Is Seidl's plan optimal for two particles with a Gaussian repulsion?

On a continuous line, the unit cells from x = 0 to 8 have constant densities ρ = A 0.05, B 0.15, C 0.3, D 0.5, E 0.5, F 0.3, G 0.15, H 0.05. Pairs at distance d repel with w = exp(−d²/9). V is the least mean repulsion of any plan, a joint distribution of the 2 positions with density ρ.

Bounds on V are rounded outwards (lower ones down, upper ones up), and percentages come from the printed numbers. Numbers after “at least” are rounded down, and those after “within” up, as is the constant κ.

With ∫xρ = 8 and ∫x²ρ ≈ 36.867, the mean d² of a pair is at most 2(36.867 − 64/2) = 9.734, which would need a fixed centre of mass. As w is falling and convex in d², V ≥ 0.339.

The running totals of ρ are 0.05, 0.2, 0.5, 1, 1.5, 1.8, 1.95, 2. Seidl's plan puts particles where they reach t and t + 1, for t uniform in (0, 1), moving linearly through
t | positions | repulsion, at the unrounded positions
0 | 0, 4 | 0.169
0.05 | 1, 4.1 | 0.344
0.2 | 2, 4.4 | 0.527
0.5 | 3, 5 | 0.641
0.8 | 3.6, 6 | 0.527
0.95 | 3.9, 7 | 0.344
1 | 4, 8 | 0.169
Integrating over t gives V ≤ 0.505323. The plan would be optimal if w were convex in d, but w is concave below d ≈ 2.12. The tangent at d = 3.37 stays under w down to 0, and using it on that stretch makes w convex and gives V ≥ 0.468038. The two differ because neighbours come within 2.00.

A plan on cell centres becomes a continuous one, with the same distances, when all particles slide together across their cells. This one gives V ≤ 0.507:
probability | cells | d | repulsion, rounded
0.05 | AE | 4 | 0.169
0.15 | BE | 3 | 0.368
0.3 | CF | 3 | 0.368
0.3 | DE | 1 | 0.895
0.15 | DG | 3 | 0.368
0.05 | DH | 4 | 0.169

For a lower bound, take any plan and round each coordinate up or down at random, independently and without bias, to a mesh of spacing h. That adds a variance of h²/6 on average, so if w″ ≤ κ the repulsion rises by at most κh²/6 for each pair. Here w″ peaks at d² = 13.5, and κ = 0.0992 suffices. Whatever the plan, each cell's weight goes equally to its ends, giving node occupations m. So for any potential u on the nodes, the rounded plan costs at least the mesh bound, Σmu + min(repulsion − Σu), minimized over all their configurations. For h = 1, with an optimal u rounded:
x = 0, 1, 2, 3, 4, 5, 6, 7, 8: m = 0.025, 0.1, 0.225, 0.4, 0.5, 0.4, 0.225, 0.1, 0.025; u = 0, 0.16, 0.359, 0.632, 0.831, 0.671, 0.398, 0.199, 0
Rounded down, Σmu is 1.1429 and the minimum is −0.6622, with particles at 2 and 5.

Finer meshes, with upper bounds from sliding plans across cells of side h (the best of which stands for V in gap/V), give
h | nodes | mesh bound | κh²/6, rounded up | V ≥ | V ≤ | gap/V | time
1 | 9 | 0.480 | 0.017 | 0.463 | 0.507 | 9.0% | 0.01 s
1/2 | 17 | 0.4882 | 0.0042 | 0.4840 | 0.4961 | 2.5% | 0.01 s
1/4 | 33 | 0.49038 | 0.00104 | 0.48934 | 0.49235 | 0.61% | 0.02 s
1/8 | 65 | 0.49094 | 0.00026 | 0.49068 | 0.49144 | 0.15% | 0.02 s
1/16 | 129 | 0.491082 | 0.000065 | 0.491017 | 0.491200 | 0.037% | 0.06 s
1/32 | 257 | 0.491115 | 0.000017 | 0.491098 | 0.491145 | 0.0096% | 0.2 s

In the finest mesh plan, particles come as close as 0.031, and the centre of mass has variance 0.59, against 0.82 in Seidl's. A particle's mean distance to its nearest neighbour, by its cell, is (uncertified)
cell | A | B | C | D | E | F | G | H
Seidl's plan | 3.55 | 2.75 | 2.20 | 2.50 | 2.50 | 2.20 | 2.75 | 3.55
mesh plan | 3.88 | 3.10 | 2.61 | 2.12 | 2.12 | 2.61 | 3.10 | 3.88

The best of these bounds are 0.491098 ≤ V ≤ 0.491145, so Seidl's plan is too high by at least 2.8%. Changing the range in w = exp(−d²/s), and taking the better of the mesh h = 1/16 and the bounds from Seidl's plan:
s | V ≥ | V ≤ | Seidl's plan | which is
1 | 0.005561 | 0.005562 | 0.005562 | optimal, as the tangent at d = 1.13 leaves w unchanged at all its distances
4 | 0.23088 | 0.23101 | 0.23101 | within 0.057%, but not proved optimal
25 | 0.73835 | 0.73845 | 0.77619 | too high by at least 5.1%
81 | 0.8967 | 0.8968 | 0.9239 | too high by at least 3.0%